Laser alignment of 2-methylfuran at 30 GW/cm²

Treat 2-methylfuran (SMILES Cc1ccco1) as a rigid rotor with polarizabilities 11.57, 9.4 and 6.36 Å³ along its principal axes of inertia a, b and c (B3LYP/def2-SVPD), in a linearly polarized, nonresonant laser. With no angular momentum about the polarization, a state is a function of the polarization's direction n = (x, y, z) in that frame. In GHz, with L = −i n×∇ on the unit sphere, rounded rotational constants, a coupling of 0.3163 per Å³·GW/cm² and an isotropic shift dropped,

H = 8.8 L_x² + 3.53 L_y² + 2.56 L_z² − 49.4x² − 28.8y².

Ignoring nuclear spin, bound the ground level E, the distance δ to the lowest level that is odd under n → −n, and the alignment ⟨x²⟩. All claims are about this model, not about experiment.

Bounds, including derived ones, are rounded outwards (lower ones down, upper ones up). Percentages come from the printed numbers.

Write X = x², Y = y² and Z = z², so that X + Y + Z = 1. Since ‖(iL_x − w·yz)ψ‖² ≥ 0, L_x² ≥ w(Z − Y) − w²YZ for any real w, and cyclically for the other axes. The choices w = (−0.66, 3, −2.34) give

8.8 L_x² ≥ −5.808(Z − Y) − 3.83328YZ,
3.53 L_y² ≥ 10.59(X − Z) − 31.77ZX,
2.56 L_z² ≥ −5.9904(Y − X) − 14.017536XY,

so H ≥ U ≈ −32.82X − 28.982Y − 16.398Z − 3.833YZ − 31.77ZX − 14.018XY. A quadratic on a triangle is lowest at a corner, or at a stationary point of an edge or of the inside. The corners give −32.820, −28.982 and −16.398, and the stationary points −34.673 at (0.758, 0, 0.242), −34.668 at (0.637, 0.363, 0) and −34.677 at (0.712, 0.138, 0.15). Hence E ≥ −34.68, where the potential alone gives −49.4.

The table shows what each square is worth, with the other w's optimized again. If the w's add to zero, U is the local energy of the exponential of a quadratic form, as in Barta's method. Slack is the distance to the best upper bound below, −32.762552246, relative to the zero-point energy 16.6.

choice | bound | slack
all three free | −34.68 | 12%
sum zero: (−0.66, 3, −2.34) | −34.68 | 12%
without 8.8 L_x² | −35.18 | 15%
without 3.53 L_y² | −40.24 | 45%
without 2.56 L_z² | −37.60 | 29%

Here the third free parameter gains almost nothing over Barta's form.

From above, |x|² has ⟨x²⟩ = 5/7 and energy 6.09·4/3 − 49.4·5/7 − 28.8/7, so E ≤ −31.28, too high by 8.9% of the zero-point energy. To converge, keep the spherical harmonics of one parity up to degree J (Ritz's upper bound), and among the rest replace the potential by −49.4. That lowers H and leaves only degree J + 2 coupled, while higher degrees lie above 2.56(J + 4)(J + 5) − 49.4.

J (even, odd) | E | odd level | δ | time
0, 1 | [−40, −26] | [−33.6, −29.3] | [−8, 11] | 10 ms
2, 3 | [−32.92, −32.40] | [−31.828, −31.754] | [0.57, 1.17] | 10 ms
4, 5 | [−32.7633, −32.7585] | [−31.81308, −31.81269] | [0.9454, 0.9507] | 10 ms
6, 7 | [−32.762554, −32.762539] | [−31.81302853, −31.81302781] | [0.949510, 0.949527] | 20 ms
8, 9 | [−32.762552265, −32.762552246] | [−31.813028475, −31.813028472] | [0.949523, 0.949524] | 30 ms

This passes the three squares at J = 2. Without the laser δ would be 6.09, so it is now 0.16 of that. E is concave in the coefficient 49.4 of −x², with slope −⟨x²⟩. It is at least −32.4332 at 48.9 and −33.0937 at 49.9, and at most −32.7625 midway. So (−32.4332 + 32.7625)/0.5 ≤ ⟨x²⟩ ≤ (−32.7625 + 33.0937)/0.5, and the a axis of 2-methylfuran has 0.6586 ≤ ⟨x²⟩ ≤ 0.6624. The last Ritz state has means (0.661, 0.189, 0.15) for (X, Y, Z), uncertified.

Gaps and ratios use the printed bounds unless stated. Intermediate decimals and uncertified values are each rounded from full precision.